A correlation in the Ising antiferromagnet on a three-dimensional net with coordination 3 and 4

The infinite net has sites A, B, C and D in each cell (x,y,z). The bonds are A–B(0,1,0), A–C, A–D(0,0,−1), B–B(1,0,0), B–C, C–D, D–D(1,0,0) and their translates, where a bare letter means cell 0. Each site has a spin + or −, and δᵢⱼ is 1 for equal spins and 0 otherwise. The Boltzmann weight has a factor (3/4)^δᵢⱼ for each bond. Up to a shift of the energy's zero, that is H = −ΣJσᵢσⱼ with βJ = −0.144. Bound ⟨δᵢⱼ⟩ on sites B and C, averaged over the lattice's symmetries, in any periodic Gibbs state.

Bounds are rounded outwards (lower ones down, upper ones up), and the gaps between them come from the printed numbers.

Averaging over lattice symmetries and reversing all spins keeps a state Gibbs. In a Gibbs state any finite set of free sites has Boltzmann probabilities given its boundary (the Dobrushin–Lanford–Ruelle equations), but the boundary's distribution is unknown. So any quantity's average lies between its least and greatest conditional mean, and terms that average to zero by symmetry may be added to it first. The tables give these conditional means, with one boundary state for each distinct row of means, and in each ⟨X⟩ is the wanted average.

Let site 0 = A be free, with the boundary 1 = B(0,1,0), 2 = C, 3 = D(0,0,−1). Take X = (δ₀₁ + δ₀₃)/2.
boundary | odds +:− | X
+++ | 27:64 | 27/91
++− | 3:4 | 1/2
+−+ | 3:4 | 3/7
X is least at +++, so ⟨X⟩ ≥ 27/91. X is greatest at ++−, so ⟨X⟩ ≤ 1/2.

Let sites 0 = A and 1 = B(0,1,0) be free, with the boundary 2 = C, 3 = D(0,0,−1), 4 = B(1,1,0), 5 = B(−1,1,0), 6 = C(0,1,0). Take X = δ₀₁ and Y = (δ₀₃ + δ₁₆)/2. By symmetry ⟨X⟩ = ⟨Y⟩.
boundary | odds ++:+−:−+:−− | X | Y | X + (3/11)(X − Y) | X − (3/13)(X − Y)
+++++ | 243:768:576:1024 | 181/373 | 0.350 | 0.522 | 0.454
++++− | 27:48:64:64 | 13/29 | 187/406 | 0.445 | 0.451
+++−+ | 27:48:64:64 | 13/29 | 83/203 | 0.459 | 0.439
+++−− | 27:27:64:36 | 9/22 | 117/308 | 0.417 | 0.402
++−−+ | 27:27:64:36 | 9/22 | 145/308 | 0.392 | 0.423
++−−− | 432:243:1024:324 | 108/289 | 621/2023 | 513/1309 | 0.358
+−+++ | 81:256:108:192 | 3/7 | 0.384 | 0.441 | 0.418
+−++− | 9:16:12:12 | 3/7 | 26/49 | 0.401 | 0.452
+−+−+ | 9:16:12:12 | 3/7 | 45/98 | 0.420 | 0.436
+−+−− | 12:12:16:9 | 3/7 | 23/49 | 0.417 | 0.438
+−−−+ | 12:12:16:9 | 3/7 | 53/98 | 0.398 | 579/1274
+−−−− | 192:108:256:81 | 3/7 | 263/637 | 0.433 | 0.425
X + (3/11)(X − Y) is least at ++−−−, so ⟨X⟩ ≥ 513/1309. X − (3/13)(X − Y) is greatest at +−−−+, so ⟨X⟩ ≤ 579/1274.

Let sites 0 = A, 1 = B and 2 = C be free, with the boundary 3 = B(0,1,0), 4 = D(0,0,−1), 5 = A(0,−1,0), 6 = B(1,0,0), 7 = B(−1,0,0), 8 = D. Take X = δ₀₃, Y = δ₁₂, V = (δ₀₄ + δ₁₂ + δ₁₅ + δ₂₈)/4 and W = δ₂₈. By symmetry ⟨X⟩ = ⟨Y⟩, ⟨X⟩ = ⟨V⟩ and ⟨X⟩ = ⟨W⟩.
boundary | X | Y | V | W | X − (29/19)(X − Y) + (14/51)(X − V) + (11/36)(X − W) | X − (17/26)(X − Y) − (4/15)(X − V) − (2/15)(X − W)
++++++ | 0.366 | 0.449 | 0.399 | 0.477 | 0.450 | 0.444
+++++− | 0.347 | 0.393 | 0.352 | 0.381 | 0.405 | 0.383
++++−+ | 261/709 | 309/709 | 301/709 | 325/709 | 0.428 | 0.439
++++−− | 189/541 | 225/541 | 0.395 | 216/541 | 0.423 | 0.412
+++−−+ | 33/89 | 75/178 | 161/356 | 39/89 | 0.405 | 0.435
+++−−− | 63/179 | 79/179 | 317/716 | 75/179 | 0.443 | 0.444
++−+++ | 261/709 | 309/709 | 0.4566 | 325/709 | 0.420 | 0.448
++−++− | 189/541 | 225/541 | 0.437 | 216/541 | 0.412 | 0.423
++−+−+ | 33/89 | 75/178 | 147/356 | 39/89 | 0.416 | 0.424
++−+−− | 63/179 | 79/179 | 74/179 | 75/179 | 0.451 | 0.436
++−−−+ | 0.373 | 0.408 | 0.373 | 0.420 | 0.412 | 0.402
++−−−− | 0.354 | 0.465 | 0.391 | 0.437 | 0.488 | 0.448
+−++++ | 373/737 | 337/737 | 0.428 | 337/737 | 0.468 | 0.447
+−+++− | 273/562 | 225/562 | 0.401 | 225/562 | 0.405 | 0.396
+−++−+ | 29/57 | 25/57 | 103/228 | 25/57 | 0.439 | 0.438
+−++−− | 21/43 | 18/43 | 19/43 | 18/43 | 0.416 | 0.421
+−+−−+ | 22/43 | 18/43 | 41/86 | 18/43 | 0.408 | 0.429
+−+−−− | 28/57 | 25/57 | 37/76 | 25/57 | 0.428 | 0.44863
+−−+++ | 29/57 | 25/57 | 55/114 | 25/57 | 0.430 | 0.447
+−−++− | 21/43 | 18/43 | 83/172 | 18/43 | 523/1292 | 0.432
+−−+−+ | 22/43 | 18/43 | 75/172 | 18/43 | 0.419 | 0.418
+−−+−− | 28/57 | 25/57 | 26/57 | 25/57 | 0.437 | 0.440
+−−−−+ | 289/562 | 225/562 | 0.3937 | 225/562 | 0.408 | 0.392
+−−−−− | 364/737 | 337/737 | 318/737 | 337/737 | 0.466 | 0.448
X − (29/19)(X − Y) + (14/51)(X − V) + (11/36)(X − W) is least at +−−++−, so ⟨X⟩ ≥ 523/1292. X − (17/26)(X − Y) − (4/15)(X − V) − (2/15)(X − W) is greatest at +−+−−−, so ⟨X⟩ ≤ 0.4487.

Using every such identity gives a linear program for the boundary states' probabilities. Each row below adds one set of free sites, which replaces any that it contains. Gaps are relative to |⟨δᵢⱼ⟩ − 1/2|, the distance from random states, which is 0.0717 at the last row's midpoint.
region added | unknowns | ⟨δᵢⱼ⟩ ≥ | ⟨δᵢⱼ⟩ ≤ | gap | time
each single site | 8 | 0.296 | 0.500 | 285% | 0.02 s
A, C | 10 | 0.341 | 0.500 | 222% | 0.01 s
A, B(0,1,0) | 17 | 0.395 | 0.455 | 84% | 0.02 s
B, B(1,0,0) | 31 | 0.402 | 0.448 | 64% | 0.04 s
A, B(0,1,0), C(0,1,0) | 35 | 0.404 | 0.445 | 57% | 0.03 s
A, B, C | 54 | 0.412 | 0.442 | 42% | 0.06 s
A, A(0,1,0), B(0,1,0), C(0,1,0) | 62 | 0.413 | 0.441 | 39% | 0.05 s
A, C, A(0,1,0), B(0,1,0), C(0,1,0) | 70 | 0.413 | 0.441 | 39% | 0.06 s
A, A(0,1,0), B(0,1,0), C(0,1,0), D(0,1,0), A(0,1,1) | 246 | 0.4223 | 0.4316 | 13% | 0.4 s
C(0,0,−1), D(0,0,−1), A, A(1,0,0), B(0,1,0), C(0,1,0), B(1,1,0) | 1,256 | 0.4265 | 0.4302 | 5.2% | 12 s

In row 8, the range is [0.401, 0.452] from one region and its own symmetries alone, the same with identities between single sites and [0.413, 0.441] with those between pairs. The largest shifts, in total variation, that each neighbour alone can cause in a site's distribution sum to as much as 4×7/50 = 0.560, so Dobrushin's criterion proves the Gibbs state unique. With the weight (3/4)^(δᵢⱼ) changed to w^(δᵢⱼ), row 8 gives [0.125, 0.384] at w = 2/5, [0.317, 0.412] at w = 3/5, [0.449, 0.460] at w = 5/6 and [0.474, 0.478] at w = 10/11.